A stack of four layers of electrons

Fermions with the Coulomb interaction fill parallel planes, each with density 1/(πr_s²) and a neutralizing background in that plane, with no tunnelling. In Hartree units, we bound the ground-state energy per particle, ε, for d = 8, 20 and 40.

Layer | Height z | Charge | r_s | Flavours | Principal masses
1 | 0 | −1 | 20 | 4 | 2
2 | d | −1 | 20 | 2 | 2
3 | 2d | −1 | 20 | 2 | 1
4 | 3d | −1 | 15 | 2 | 1, 9

Bounds on ε are rounded outwards (lower ones down, upper ones up). Gaps and the trial's gain come from the printed numbers.

A layer with ν flavours has kinetic energy at least t = 1/(ν m r_s²), and its Fermi sea has the exchange energy −8/(3π√ν r_s), with m the masses' geometric mean and exchange reduced by the ellipse. From above, each layer is independently a sea, a polarized sea or a crystal (a polarized determinant of Gaussians on a triangular lattice). Let x be its share of the particles.

Layer | Share x | t | Exchange | Best state | Kinetic | Potential
1 | 9/43 | 0.000312 | −0.0212 | crystal | 0.00410 | −0.05204
2 | 9/43 | 0.000625 | −0.0300 | crystal | 0.00410 | −0.05204
3 | 9/43 | 0.001250 | −0.0300 | crystal | 0.00592 | −0.05065
4 | 16/43 | 0.000741 | −0.0372 | crystal | 0.00584 | −0.06753
So Σxt = 0.000733 and ε ≤ −0.0523.

From below (Onsager, Lieb–Narnhofer), smear each charge of layer i, and its background, over a ball of radius Rᵢ, and let zᵢⱼ be the layers' distances. By Newton's theorem that can only lower repulsion. The smeared energy is positive, once the self-energies 3x/(5R) are added. A sheet's potential is −2πn|z|, so unsmearing the backgrounds costs xᵢ⟨|zᵢⱼ + h − h′| − zᵢⱼ⟩/r_s,j² for each ordered pair of layers, h and h′ being heights in their balls. Within a layer that's 18xR/(35r_s²). For hollow shells 3/5 and 18/35 become 1/2 and 2/3.

d = 8 | 1 | 2 | 3 | 4
R | 15.5 | 13.5 | 12.7 | 13.4
R/r_s | 0.78 | 0.68 | 0.64 | 0.89
self-energy | 0.008102 | 0.009302 | 0.009888 | 0.016661
own background | 0.004171 | 0.003633 | 0.003418 | 0.011397
The overlap 3–4 (12.7 + 13.4 > 8) costs 0.002729, 1–2 (15.5 + 13.5 > 8) costs 0.002069, 2–3 (13.5 + 12.7 > 8) costs 0.001553, 2–4 (13.5 + 13.4 > 16) costs 0.000245, 1–3 (15.5 + 12.7 > 16) costs 0.000199 and 1–4 (15.5 + 13.4 > 24) costs 0.000004. So ε ≥ 0.000733 − 0.043953 − 0.022619 − 0.006799, which certifies −0.0727.

d = 20 | 1 | 2 | 3 | 4
R | 19.4 | 18.1 | 17.8 | 15.6
R/r_s | 0.97 | 0.91 | 0.89 | 1.0
self-energy | 0.006473 | 0.006938 | 0.007055 | 0.014311
own background | 0.005221 | 0.004871 | 0.004790 | 0.013268
The overlap 1–2 (19.4 + 18.1 > 20) costs 0.000371, 3–4 (17.8 + 15.6 > 20) costs 0.000292 and 2–3 (18.1 + 17.8 > 20) costs 0.000278. So ε ≥ 0.000733 − 0.034777 − 0.028150 − 0.000941, which certifies −0.0632.

d = 40 | 1 | 2 | 3 | 4
R | 21.6 | 21.6 | 21.6 | 16.2
R/r_s | 1.1 | 1.1 | 1.1 | 1.1
self-energy | 0.005814 | 0.005814 | 0.005814 | 0.013781
own background | 0.005813 | 0.005813 | 0.005813 | 0.013778
The overlaps 1–2 and 2–3 together cost less than 0.000001. So ε ≥ 0.000733 − 0.031223 − 0.031217 − 0.000001, which certifies −0.0618.

ε ≥ | d = 8 | d = 20 | d = 40
equal shells | −0.0763 (R = 10.8) | −0.0660 (R = 13.8) | −0.0649 (R = 15.3)
unequal shells | −0.0760 | −0.0657 | −0.0642
unequal balls | −0.0727 | −0.0632 | −0.0618
best gap/0.0530, the trial's gain over Σxt | 38% | 21% | 18%